Is the CCSD density matrix that of any state? NaBH₂ with Na–B at 5 Å, (6e, 10o)

The model geometry is planar C2v, with these bond lengths in Å: Na–B 2.49; each B–H 1.22. Angle: H1–B–H2 112°. From there Na–B is set to 5 Å, the pieces moving rigidly. H is the Coulomb Hamiltonian of 6 electrons in the 10 natural orbitals of a ¹A₁ CASSCF/cc-pVDZ solution, with 6 inner orbitals (4 a₁, 1 b₁, 1 b₂) kept full. This finite model is defined by its integrals in double precision, and its lower bounds say nothing about the continuum.

Orbitals (C2v labels; main atomic weights; outer means beyond the valence shells):
1 (a₁): σ(B–H); H 1s 48%, B 2s 44%
2 (b₂): σ(B–H); H 1s 50%, B 2p 49%
3 (a₁): σ(Na–B); Na 3s 48%, B 2p 38%
4 (a₁): σ*(Na–B); Na 3s 52%, B 2p 34%
5 (b₂): σ*(B–H); H 1s 49%, B 2p 47%
6 (a₁): σ*(B–H); H 1s 49%, B 2s 29%
7 (b₁): B 2pπ
8 (a₁), 9 (b₂): outer
10 (b₁): outer B d

The determinant Φ with occupations |2220000000⟩ lies at −187.5115 hartree. E is H's lowest singlet eigenvalue, in millihartree (mEh) from there, and −E will be called the correlation energy. Which positivity conditions do the CCSD moments break, and does that take the CCSD energy below E?

Energy bounds are rounded outwards (lower ones down, upper ones up), and the Hartree–Fock, MP2, CCSD and CCSD(T) energies towards E. The bounds' gaps, and the percentages that follow, come from the printed numbers.

⟨H⟩ is linear in the one- and two-electron density matrices (the moments), so its minimum under conditions that every state obeys is a lower bound, here certified in interval arithmetic. The minimizing moments are called the optimum. With annihilators a, occupations n = a†a and their total N, ⟨B†B⟩ ≥ 0 for any linear combination B of monomials aa (D), a†a† (Q) or a†a (G). For aaa (T1) or a†aa (T2), the three-electron terms cancel in ⟨B†B + BB†⟩ ≥ 0. The moments are spin-invariant, and obey the sum rules ⟨X(N − 6)⟩ = ⟨XS_z⟩ = 0 for X = 1 or a†a.

Full CI (1,338 ¹A₁ functions) gives a state Ψ with the leading weights |2220000000⟩ 0.630, |2202000000⟩ 0.335, |1120110000⟩ 0.0038, |2020200000⟩ 0.0026, |0220002000⟩ 0.0022, |1102110000⟩ 0.0021. Ψ proves E ≤ −143.420 and is numerically exact, so a lower bound's gap to that is its own slack. MP2, CCSD (iterated from the CISD amplitudes) and CCSD(T) are floating-point values for the same H, on the restricted Hartree–Fock solution that Φ relaxes to. Its HOMO–LUMO gap is 0.15 hartree. In mEh from Φ, it lies at −4.708, MP2 at −96.641, CCSD at −138.811 and CCSD(T) at −143.930.

The CCSD moments are symmetrized matrix elements between its left (Λ) and right states. They obey the sum rules and give its energy, but since the two states differ, squares need not be positive. Like the optima, they are uncertified. In this selection, n with no arrow counts both spins, and S is an orbital's spin.
rounded mean of | Ψ | CCSD | DQG+T1+T2 | DQG
n₁ | 1.969 | 1.973 | 1.968 | 1.961
n₂ | 1.968 | 1.971 | 1.967 | 1.956
n₃ | 1.302 | 1.340 | 1.302 | 1.304
n₄ | 0.694 | 0.658 | 0.694 | 0.676
n₅ | 0.020 | 0.018 | 0.021 | 0.026
n₆ | 0.018 | 0.016 | 0.018 | 0.023
n₇ | 0.014 | 0.010 | 0.015 | 0.033
n₈ | 0.007 | 0.007 | 0.007 | 0.010
n₉ | 0.006 | 0.006 | 0.006 | 0.008
n₁₀ | 0.002 | 0.002 | 0.003 | 0.004
a†₄↑a†₄↓a₃↓a₃↑ | −0.471 | −0.467 | −0.470 | −0.464
a†₅↑a†₅↓a₂↓a₂↑ | −0.063 | −0.063 | −0.064 | −0.070
a†₇↑a†₇↓a₁↓a₁↑ | −0.058 | −0.056 | −0.058 | −0.085
S₁·S₂ | −0.007 | −0.006 | −0.007 | −0.003
S₅·S₆ | −0.005 | −0.005 | −0.005 | −0.004

An eigenvalue is the least value of a condition's mean square over B with coefficients of norm 1. For the CCSD moments:
condition | eigenvalue | its operator B
D | −0.00049 | 0.48 a₆↓a₅↑ − 0.48 a₆↑a₅↓ − 0.41 a₅↓a₄↑ + 0.41 a₅↑a₄↓ − 0.26 a₉↓a₈↑ + …
Q | −0.00027 | 0.51 a†₂↑a†₃↓ − 0.51 a†₂↓a†₃↑ − 0.48 a†₁↑a†₂↓ + 0.48 a†₁↓a†₂↑ + …
G | −0.00086 | 0.41 a†₂↑a₅↑ + 0.41 a†₂↓a₅↓ − 0.32 a†₁↑a₆↑ − 0.32 a†₁↓a₆↓ − 0.26 a†₃↑a₄↑ + …
T1 | −0.00031 | 0.46 a₇↑a₃↓a₁↑ − 0.40 a₇↑a₃↓a₃↑ − 0.39 a₇↑a₁↓a₁↑ − 0.32 a₇↑a₃↑a₁↓ + 0.32 a₁₀↑a₁↓a₁↑ + …
T2 | −0.0038 | 0.54 a†₃↓a₄↓a₄↑ − 0.46 n₄↑a₃↑ − 0.46 n₄↓a₃↑ + 0.24 n₃↓a₃↑ − 0.15 n₅↑a₃↑ + …

CCSD violates D, for example on orbitals 4 [σ*(Na–B)] and 6 [σ*(B–H)]. For B = a₆↑a₄↑, B†B = n₄↑n₆↑ has the mean 0.00296 in Ψ, but −0.00004 in CCSD.

CCSD violates Q, for example on orbitals 1 [σ(B–H)], 3 [σ(Na–B)], 4 [σ*(Na–B)], 7 [B 2pπ], 8 [outer] and 10 [outer B d]. Take B₁ = a†₇↑a†₁₀↑, B₂ = a†₄↑a†₈↑ and B₃ = a†₁↑a†₃↑.
rounded mean of | Ψ | CCSD
B₁†B₁ = (1−n₇↑)(1−n₁₀↑) = 1 − n₇↑ − n₁₀↑ + n₇↑n₁₀↑ | 0.991940 | 0.994187
B₂†B₂ = (1−n₄↑)(1−n₈↑) = 1 − n₄↑ − n₈↑ + n₄↑n₈↑ | 0.650608 | 0.667871
B₃†B₃ = (1−n₁↑)(1−n₃↑) = 1 − n₁↑ − n₃↑ + n₁↑n₃↑ | 0.005460 | 0.000137
B₁†B₂ = a₁₀↑a₇↑a†₄↑a†₈↑ = a†₄↑a†₈↑a₁₀↑a₇↑ | −0.000106 | −0.000089
B₁†B₃ = a₁₀↑a₇↑a†₁↑a†₃↑ = a†₁↑a†₃↑a₁₀↑a₇↑ | −0.008664 | −0.007891
B₂†B₃ = a₈↑a₄↑a†₁↑a†₃↑ = a†₁↑a†₃↑a₈↑a₄↑ | 0.007349 | 0.007520
For B = B₁ − 2B₂ + 156B₃, the last column gives ⟨B†B⟩ = 0.994187 + 4×0.667871 + 24336×0.000137 + 4×0.000089 − 312×0.007891 − 624×0.007520 = −0.154413, against 129.180412 in Ψ.

CCSD violates G, for example on orbitals 1 [σ(B–H)], 3 [σ(Na–B)], 4 [σ*(Na–B)] and 6 [σ*(B–H)]. Take B₁ = a†₄↑a₃↓, B₂ = a†₁↑a₆↓ and B₃ = a†₃↑a₆↓.
rounded mean of | Ψ | CCSD
B₁†B₁ = n₃↓(1−n₄↑) = n₃↓ − n₃↓n₄↑ | 0.649314 | 0.668935
B₂†B₂ = (1−n₁↑)n₆↓ = n₆↓ − n₁↑n₆↓ | 0.003754 | 0.003509
B₃†B₃ = (1−n₃↑)n₆↓ = n₆↓ − n₃↑n₆↓ | 0.003323 | 0.000305
B₁†B₂ = a†₃↓a₄↑a†₁↑a₆↓ = −a†₁↑a†₃↓a₆↓a₄↑ | 0.000870 | −0.000001
B₁†B₃ = a†₃↓a₄↑a†₃↑a₆↓ = −a†₃↑a†₃↓a₆↓a₄↑ | −0.002956 | −0.005845
B₂†B₃ = −n₆↓a†₃↑a₁↑ | 0.000867 | 0.001016
For B = B₁ − 21B₂ + 74B₃, the last column gives ⟨B†B⟩ = 0.668935 + 441×0.003509 + 5476×0.000305 + 42×0.000001 − 148×0.005845 − 3108×0.001016 = −0.136162, against 17.332912 in Ψ.

CCSD violates T1, for example on orbitals 1 [σ(B–H)], 3 [σ(Na–B)], 4 [σ*(Na–B)], 7 [B 2pπ], 8 [outer] and 10 [outer B d]. Take B₁ = a₁₀↑a₈↑a₄↑, B₂ = a₇↑a₃↑a₁↑ and B₃ = a₁₀↑a₃↑a₁↑, with {B₁†, B₂} = 0 (braces are anticommutators).
rounded mean of | Ψ | CCSD
{B₁†, B₁} = n₄↑n₈↑n₁₀↑ + (1−n₄↑)(1−n₈↑)(1−n₁₀↑) = 1 − n₄↑ − n₈↑ − n₁₀↑ + n₄↑n₈↑ + n₄↑n₁₀↑ + n₈↑n₁₀↑ | 0.649563 | 0.667003
{B₂†, B₂} = n₁↑n₃↑n₇↑ + (1−n₁↑)(1−n₃↑)(1−n₇↑) | 0.003546 | 0.000263
{B₃†, B₃} = n₁↑n₃↑n₁₀↑ + (1−n₁↑)(1−n₃↑)(1−n₁₀↑) | 0.005163 | 0.000110
{B₁†, B₃} = [n₁₀↑ + (1−n₁₀↑)]a†₄↑a†₈↑a₃↑a₁↑ = a†₄↑a†₈↑a₃↑a₁↑ | 0.007349 | 0.007520
{B₂†, B₃} = [n₁↑n₃↑ − (1−n₁↑)(1−n₃↑)]a†₇↑a₁₀↑ = −(1 − n₁↑ − n₃↑)a†₇↑a₁₀↑ | −0.000162 | 0.000112
For B = B₁ + 27B₂ − 68B₃, the last column gives ⟨B†B + BB†⟩ = 0.667003 + 729×0.000263 + 4624×0.000110 − 136×0.007520 − 3672×0.000112 = −0.066614, against 26.703709 in Ψ.

CCSD violates T2, for example on orbitals 1, 2 [σ(B–H)], 3 [σ(Na–B)] and 4 [σ*(Na–B)]. Take B₁ = a†₄↓a₃↓a₃↑, B₂ = n₁↑a₄↑, B₃ = n₂↑a₄↑ and B₄ = n₄↓a₄↑, with {B₁†, B₂} = {B₁†, B₃} = 0.
rounded mean of | Ψ | CCSD
{B₁†, B₁} = n₃↑n₃↓(1−n₄↓) + (1−n₃↑)(1−n₃↓)n₄↓ = n₄↓ + n₃↑n₃↓ − n₃↑n₄↓ − n₃↓n₄↓ | 0.9916 | 0.9945
{B₂†, B₂} = n₁↑n₄↑ + n₁↑(1−n₄↑) | 0.9843 | 0.9862
{B₃†, B₃} = n₂↑n₄↑ + n₂↑(1−n₄↑) | 0.9840 | 0.9855
{B₄†, B₄} = n₄↑n₄↓ + (1−n₄↑)n₄↓ | 0.3470 | 0.3289
{B₁†, B₄} = a†₃↑a†₃↓a₄↓a†₄↓a₄↓a₄↑ = a†₃↑a†₃↓a₄↓a₄↑ | −0.4711 | −0.4671
{B₂†, B₃} = n₁↑n₂↑n₄↑ + n₁↑n₂↑(1−n₄↑) = n₁↑n₂↑ | 0.9690 | 0.9720
{B₂†, B₄} = n₁↑n₄↑n₄↓ + n₁↑(1−n₄↑)n₄↓ = n₁↑n₄↓ | 0.3421 | 0.3288
{B₃†, B₄} = n₂↑n₄↑n₄↓ + n₂↑(1−n₄↑)n₄↓ = n₂↑n₄↓ | 0.3409 | 0.3283
For B = 7B₁ − 3B₂ − 2B₃ + 15B₄, the last column gives ⟨B†B + BB†⟩ = 49×0.9945 + 9×0.9862 + 4×0.9855 + 225×0.3289 − 210×0.4671 + 12×0.9720 − 90×0.3288 − 60×0.3283 = −0.1662, against 0.9121 in Ψ.

The lower bounds L are:
conditions | L | gap over −E | seconds
DQ | −421.126 | 194% | 0.3
DQG | −159.060 | 11% | 0.5
DQG+T1 | −154.889 | 8.0% | 1.0
DQG+T1+T2 | −143.929 | 0.35% | 8.7
Each comes with an identity ⟨H⟩ − L = a sum of squares, which holds for any moments that obey the sum rules. Split by condition, the certificates found give, in mEh:
certificate | moments | D | Q | G | T1 | T2 | rounding | ⟨H⟩ − L
DQ | Ψ | 229.891 | 47.814 | – | – | – | 0.001 | 277.706
DQ | CCSD | 234.193 | 48.122 | – | – | – | 0.000 | 282.315
DQG | Ψ | 4.051 | 1.171 | 10.416 | – | – | 0.002 | 15.640
DQG | CCSD | 4.749 | 1.461 | 14.039 | – | – | 0.000 | 20.249
DQG+T1 | Ψ | 2.794 | 0.000 | 5.095 | 3.578 | – | 0.002 | 11.469
DQG+T1 | CCSD | 3.527 | 0.000 | 8.315 | 4.236 | – | 0.000 | 16.078
DQG+T1+T2 | Ψ | 0.019 | 0.008 | 0.030 | 0.022 | 0.429 | 0.001 | 0.509
DQG+T1+T2 | CCSD | 0.350 | 0.012 | 0.264 | 0.045 | 4.446 | 0.001 | 5.118

CCSD is at least 4.609 mEh above E (about 3.2% of −E), although no state has its moments. Only DQG+T1+T2 shows that CCSD(T) is below E, and puts it at least 0.001 mEh below (about 0.00070% of −E). MP2 is at least 46.779 mEh above E (about 33% of −E).